Weighted clusters for the spin-1/2 XY model on the square-hexagon-dodecagon lattice with centred hexagons, J = (−1, −1, −1, −1), Δ = 0

Spins 1/2 sit on the infinite square-hexagon-dodecagon lattice with centred hexagons. Its 2D cell has 14 sites (A1, A2, B1 to B12), and B8(0,1) is B8 shifted by (0,1) cells. Each cell's 30 bonds form four symmetry classes:
class 1, J₁ = −1: B1–B6, B2–B5, B3–B11, B4–B10, B7–B12, B8–B9 (making dimers)
class 2, J₂ = −1: B1–B8(0,1), B2–B3, B4–B7(−1,0), B5–B11, B6–B9(0,1), B10–B12(−1,0) (making dimers)
class 3, J₃ = −1: B1–B2, B3–B4, B5–B12, B6–B7, B8–B10, B9–B11 (making dimers)
class 4, J₄ = −1: A1–B1, A1–B2, A1–B5, A1–B6, A1–B7, A1–B12, A2–B3, A2–B4, A2–B8, A2–B9, A2–B10, A2–B11 (spokes, making six-arm stars)
H = Σ J (SˣᵢSˣⱼ + SʸᵢSʸⱼ + Δ SᶻᵢSᶻⱼ) counts each bond once, with Δ = 0 and ħ = 1. Bound the ground-state energy per site, e.

Bounds are rounded outwards (lower ones down, upper ones up). Gaps and percentages come from the printed numbers.

Let t₁, t₂, t₃, t₄ be the means of ⟨SˣSˣ + SʸSʸ⟩ over each class and z₁, z₂, z₃, z₄ those of ⟨SᶻSᶻ⟩ over each class. Then e = −(3/7)t₁ − (3/7)t₂ − (3/7)t₃ − (6/7)t₄. One bond splits by its total Sᶻ, with levels −0.5, 0.5, 0. Term by term, e ≥ −(15/7) × 0.5 > −1.0715.

Any state bounds e from above. These repeat a unit along the given cell vectors, perhaps with commuting or disjoint gates on top, so that interval arithmetic can evaluate them on the infinite lattice.
optimized unit | repeated by | e ≤
14 unentangled spins | (1,0) (0,1) | −0.5357
14 spins with 30 commuting gates exp(−iθSᶻSᶻ), one a bond, in local axes | (1,0) (0,1) | −0.5811
one 14-site cluster | (1,0) (0,1) | −0.5829
two 14-site clusters joined by four 4-site gates | (1,0) (1,−2) | −0.5894

For Anderson's cluster bound, spread one cell's total couplings, −6 for t₁, −6 for t₂, −6 for t₃, −12 for t₄, 0 for z₁, 0 for z₂, 0 for z₃ and 0 for z₄, over the matching terms in a cluster, to make an operator W. Averaged over its symmetry copies, ⟨W⟩ = 14e in the ground state, so e ≥ λ/14 for its lowest eigenvalue λ. The weights can be tuned, and other terms added with weights that cancel over equivalent places, since neither changes that average. These are five of 38 clusters tried with tuned weights, each the best trade-off of bound and simplicity in its size range, except IV, picked as a weaker contrast:
I, a triangle with four of its six neighbours: A1, B1, B6, B2, B7, B8(0,1), B9(0,1)
II, a triangle with four of its six neighbours and two further sites: A1, B1, B2, B5, B6, B7, B12, B4(1,0), B10(1,0)
III, a triangle with four of its six neighbours and five further sites: A1, B1, B2, B7, B12, B4(1,0), B10(1,0), A2(1,0), B5, B6, B11, B9(0,1)
IV, a square with its six neighbours and two further sites: B1, B6, B9(0,1), B8(0,1), A2(0,1), A1, B2, B10(0,1), B7, B11(0,1), B3(0,1), B5
V, A1 with its six neighbours and six further sites: A1, B1, B2, B5, B6, B7, B12, B3, B11, B4(1,0), B8(0,1), B9(0,1), B10(1,0)

The table has certified lower bounds on e, with the number of free weights in brackets. The gap is from a row's best bound to the best trial state's energy, relative to that energy's magnitude, 0.5894.
cluster | sites | bonds by class | equal weights | tuned weights | added pair terms | added four-site terms | gap | seconds
I | 7 | 2+2+2+4 | −0.6436 | −0.6328 (4) | none free | −0.6328 (5) | 7.4% | 0.3
II | 9 | 4+2+3+6 | −0.6304 | −0.6175 (10) | −0.6168 (16) | not run | 4.6% | 0.6
III | 12 | 4+4+3+8 | −0.6249 | −0.6107 (14) | −0.6087 (34) | not run | 3.3% | 5
IV | 12 | 4+2+4+10 | −0.6291 | −0.6134 (12) | −0.6106 (32) | not run | 3.6% | 3
V | 13 | 6+6+3+6 | −0.6179 | −0.6060 (2) | none free | not run | 2.8% | 2
On V, tuned weights close 42% of the gap from −0.6179 and added pair terms none.

Number the sites of V from 1 to 13. Each row's terms share its weight evenly.
for | terms | equal weight | mean in a ground state of that W | tuned weight
t₁ | 2–5, 3–4, 6–7 | −3 | 0.267 | −7.2
t₁ | 8–9, 10–13, 11–12 | −3 | 0.379 | 1.2
t₂ | 2–11, 3–8, 4–9, 5–12, 6–10, 7–13 | −6 | 0.251 | −6
t₃ | 2–3, 4–7, 5–6 | −6 | 0.315 | −6
t₄ | 1–2, 1–3, 1–4, 1–5, 1–6, 1–7 | −12 | 0.277 | −12
z₁ | 2–5, 3–4, 6–7 | 0 | −0.034 | −1.6
z₁ | 8–9, 10–13, 11–12 | 0 | −0.132 | 1.6
z₂ | 2–11, 3–8, 4–9, 5–12, 6–10, 7–13 | 0 | −0.039 | 0
z₃ | 2–3, 4–7, 5–6 | 0 | −0.071 | 0
z₄ | 1–2, 1–3, 1–4, 1–5, 1–6, 1–7 | 0 | −0.037 | 0
Equal weights let t₁ be 0.267 on 2–5 but 0.379 on the equivalent 8–9. Tuning gives these two terms the weights −2.4 and 0.40, and both means become 0.290 in a mixture of the tuned W's lowest states. For total Sᶻ = 1/2, 3/2, 5/2, 7/2, 9/2, W's lowest levels are −8.4833, −8.3258, −7.9870, −7.3430, −5.9748, and no other sector goes below the least of them. With these rounded weights, interval Cholesky factorization proves W ≥ −8.4834, so e ≥ −0.6060.

So −0.6060 ≤ e ≤ −0.5894, which is 0.0537 to 0.0703 below the unentangled state's −0.5357. Quantum Monte Carlo on 896 sites at temperature 1/40 gives an uncertified −0.5925 ± 0.0001, 81% of the way from the lower bound to the upper.
uncertified mean | optimum of cluster V | best trial state | difference × coefficient in e
t₁ | 0.2896 | 0.2880 | 0.0007
t₂ | 0.2787 | 0.2581 | 0.0088
t₃ | 0.2911 | 0.2812 | 0.0042
t₄ | 0.2772 | 0.2740 | 0.0027
z₁ | −0.0500 | −0.0466 | 0.0000
z₂ | −0.0463 | −0.0391 | 0.0000
z₃ | −0.0512 | −0.0451 | 0.0000
z₄ | −0.0358 | −0.0339 | 0.0000
The last column adds up to 0.0164, which differs from cluster V's gap of 0.0166 owing to rounding.

Retuning cluster III, without added terms, at other values of Δ gives these bounds, beside some of its uncertified means:
Δ | e ≥ | z₁ | z₂ | z₃ | z₄
−0.6 | −0.6765 | −0.07 | −0.07 | −0.07 | −0.04
−0.4 | −0.6529 | −0.06 | −0.06 | −0.06 | −0.04
−0.2 | −0.6310 | −0.06 | −0.06 | −0.06 | −0.04
0.2 | −0.5920 | −0.05 | −0.04 | −0.05 | −0.03
0.4 | −0.5750 | −0.04 | −0.04 | −0.04 | −0.03
0.8 | −0.5467 | −0.03 | −0.03 | −0.03 | −0.03
Used as a trial state at another Δ, the original ground state has energy e + (−(3/7)z₁ − (3/7)z₂ − (3/7)z₃ − (6/7)z₄)(Δ), which can't be below that row's bound. Since e ≤ −0.5894, Δ = 0.8 gives (3/7)z₁ + (3/7)z₂ + (3/7)z₃ + (6/7)z₄ ≤ (−0.5467 + 0.5894)/(−0.8) ≤ −0.053 and Δ = −0.6 gives (3/7)z₁ + (3/7)z₂ + (3/7)z₃ + (6/7)z₄ ≥ (−0.6765 + 0.5894)/0.6 ≥ −0.146.